Weighted clusters for the spin-1/2 Heisenberg model in a field on a 2/9-depleted kagome lattice, J = (1, 1, 1), h = 0.4

Spins 1/2 sit on an infinite kagome lattice with 2/9 of its sites removed. Its 2D cell has seven sites (A, B1 to B4, C1, C2), and C1(0,1) is C1 shifted by (0,1) cells. Each cell's ten bonds form three symmetry classes:
class 1, J₁ = 1: A–B1, A–B2, A–B3, A–B4 (making four-arm stars)
class 2, J₂ = 1: B1–C1, B2–C2, B3–C1(0,1), B4–C2(1,−1) (making three-site paths)
class 3, J₃ = 1: B1–B2, B3–B4 (making dimers)
H = Σ J Sᵢ·Sⱼ − h Σ Sᶻᵢ counts each bond once, with h = 0.4 and ħ = 1. Bound the ground-state energy per site, e.

Bounds are rounded outwards (lower ones down, upper ones up), and the levels in the term-by-term sum down. Gaps and percentages come from the printed numbers.

Let c₁, c₂, c₃ be the means of ⟨S·S⟩ over each class and m(A), m(B), m(C) those of ⟨Sᶻ⟩ over each letter's sites. Then e = (4/7)c₁ + (4/7)c₂ + (2/7)c₃ − (2/35)m(A) − (8/35)m(B) − (4/35)m(C). Let each bond take the field 0.1 |J| from an A site, (2/15)|J| from a B site and 0.2 |J| from a C site. One bond splits by its total Sᶻ, with levels −0.25 ± √(0.5² + (1/60)²), 2/15, 11/30 in class 1; −0.25 ± √(0.5² + (1/30)²), 1/12, 5/12 in class 2; −0.75, 0.25, 7/60, 23/60 in class 3. Term by term, e ≥ −(4/7) × 0.7503 − (4/7) × 0.7512 − (2/7) × 0.75 > −1.0723.

Any state bounds e from above. These repeat a unit along the given cell vectors, perhaps with commuting or disjoint gates on top, so that interval arithmetic can evaluate them on the infinite lattice.
optimized unit | repeated by | e ≤
seven unentangled spins | (1,0) (0,1) | −0.2671
seven spins with 10 commuting gates exp(−iθSᶻSᶻ), one a bond, in local axes | (1,0) (0,1) | −0.4128
one 14-site cluster | (1,1) (1,−1) | −0.4177
one 14-site cluster joined by two 4-site gates | (1,0) (1,−2) | −0.4477

For Anderson's cluster bound, spread one cell's total couplings, 4 for c₁, 4 for c₂, 2 for c₃, −0.4 for m(A), −1.6 for m(B) and −0.8 for m(C), over the matching terms in a cluster, to make an operator W. Averaged over its symmetry copies, ⟨W⟩ = 7e in the ground state, so e ≥ λ/7 for its lowest eigenvalue λ. The weights can be tuned, and other terms added with weights that cancel over equivalent places, since neither changes that average. These are six of 50 clusters tried with tuned weights, each the best trade-off of bound and simplicity in its size range, except IV, picked as a weaker contrast:
I, B1 with its three neighbours and two further sites: B1, A, B2, C1, B4, B3(0,−1)
II, B1 with its three neighbours and four further sites: B1, A, B2, C1, B4, B3, B3(0,−1), C2
III, a triangle with its four neighbours and two further sites: A, B1, B2, B3, B4, C1, C2, B3(0,−1), B4(−1,1)
IV, A with its four neighbours and four further sites: A, B1, B2, B3, B4, C1, C2, C1(0,1), C2(1,−1)
V, A with its four neighbours and seven further sites: A, B3, B4, B2, B1, C1(0,1), C2, C2(1,−1), C1, B1(0,1), B2(1,−1), B4(−1,1)
VI, A with its four neighbours and eight further sites: A, B1, B2, B3, B4, C1, C2, C1(0,1), C2(1,−1), B1(0,1), B3(0,−1), B2(1,−1), B4(−1,1)

The table has certified lower bounds on e, with the number of free weights in brackets. The gap is from a row's best bound to the best trial state's energy, relative to that energy's magnitude, 0.4477.
cluster | sites | bonds by class | equal weights | tuned weights | added pair terms | added three-site terms | gap | seconds
I | 6 | 3+2+1 | −0.6098 | −0.4975 (6) | −0.4959 (12) | −0.4913 (16) | 9.7% | 0.2
II | 8 | 4+3+2 | −0.5296 | −0.4825 (11) | −0.4807 (35) | −0.4764 (112) | 6.4% | 2
III | 9 | 4+4+2 | −0.5019 | −0.4745 (5) | −0.4744 (11) | −0.4727 (21) | 5.6% | 0.9
IV | 9 | 4+4+2 | −0.5401 | none free | none free | none free | 21% | 0.3
V | 12 | 4+7+2 | −0.4931 | −0.4703 (19) | −0.4688 (105) | not run | 4.7% | 7
VI | 13 | 4+8+2 | −0.4902 | −0.4667 (2) | −0.4667 (4) | not run | 4.2% | 3
On VI, tuned weights close 55% of the gap from −0.4902 and added pair terms none. The 8 sites of II beat the 9 of IV by 0.0637.

Number the sites of VI from 1 to 13. Each row's terms share its weight evenly.
for | terms | equal weight | mean in a ground state of that W | tuned weight
c₁ | 1–2, 1–3, 1–4, 1–5 | 4 | −0.065 | 4
c₂ | 2–6, 3–7, 4–8, 5–9 | 2 | −0.255 | 2.69
c₂ | 6–11, 7–13, 8–10, 9–12 | 2 | −0.655 | 1.31
c₃ | 2–3, 4–5 | 2 | −0.582 | 2
m(A) | 1 | −0.4 | 0.441 | −0.4
m(B) | 2, 3, 4, 5 | −0.8 | −0.032 | −1.54
m(B) | 10, 11, 12, 13 | −0.8 | 0.033 | −0.06
m(C) | 6, 7, 8, 9 | −0.8 | 0.014 | −0.8
Equal weights let c₂ be −0.655 on 6–11 but −0.255 on the equivalent 2–6. Tuning gives these two terms the weights 0.33 and 0.67, and both means become −0.464 in a mixture of the tuned W's lowest states. For total Sᶻ = −3/2, −1/2, 1/2, 3/2, 5/2, W's lowest levels are −3.1108, −3.2207, −3.2671, −3.2663, −3.0441, and no other sector goes below the least of them. With these rounded weights, interval Cholesky factorization proves W ≥ −3.2672, so e ≥ −0.4668. The table's −0.4667 comes from a separate certificate, with the weights tuned to seven decimals.

The best lower bound is the table's entry for VI with tuned weights, whose certificate isn't printed. So −0.4667 ≤ e ≤ −0.4477, which is 0.1806 to 0.1996 below the unentangled state's −0.2671. Diagonalizing 14 sites with periods (1,1) (1,−1) gives an uncertified −0.4737, which the lower bound rules out for the infinite lattice.
uncertified mean | optimum of cluster VI | best trial state | difference × coefficient in e
c₁ | −0.2429 | −0.2938 | −0.0291
c₂ | −0.4644 | −0.4641 | 0.0002
c₃ | −0.1336 | 0.0480 | 0.0519
m(A) | −0.0598 | −0.3073 | 0.0141
m(B) | 0.1301 | 0.2810 | −0.0345
m(C) | −0.0177 | −0.1598 | 0.0162
The last column adds up to 0.0188, which differs from cluster VI's gap of 0.0190 owing to rounding.

Retuning cluster V, without added terms, at other values of h gives these bounds, beside some of its uncertified means:
h | e ≥ | m(A) | m(B) | m(C)
0 | −0.4561 | 0.00 | 0.00 | 0.00
0.2 | −0.4603 | −0.07 | 0.09 | −0.02
0.6 | −0.4842 | −0.02 | 0.15 | −0.01
0.8 | −0.5020 | −0.002 | 0.17 | 0.01
1.2 | −0.5508 | 0.20 | 0.15 | 0.14
Used as a trial state at another h, the original ground state has energy e + (−(1/7)m(A) − (4/7)m(B) − (2/7)m(C))(h − 0.4), which can't be below that row's bound. Since e ≤ −0.4477, h = 1.2 gives (1/7)m(A) + (4/7)m(B) + (2/7)m(C) ≤ (−0.5508 + 0.4477)/(−0.8) ≤ 0.129 and h = 0 gives (1/7)m(A) + (4/7)m(B) + (2/7)m(C) ≥ (−0.4561 + 0.4477)/0.4 ≥ −0.021.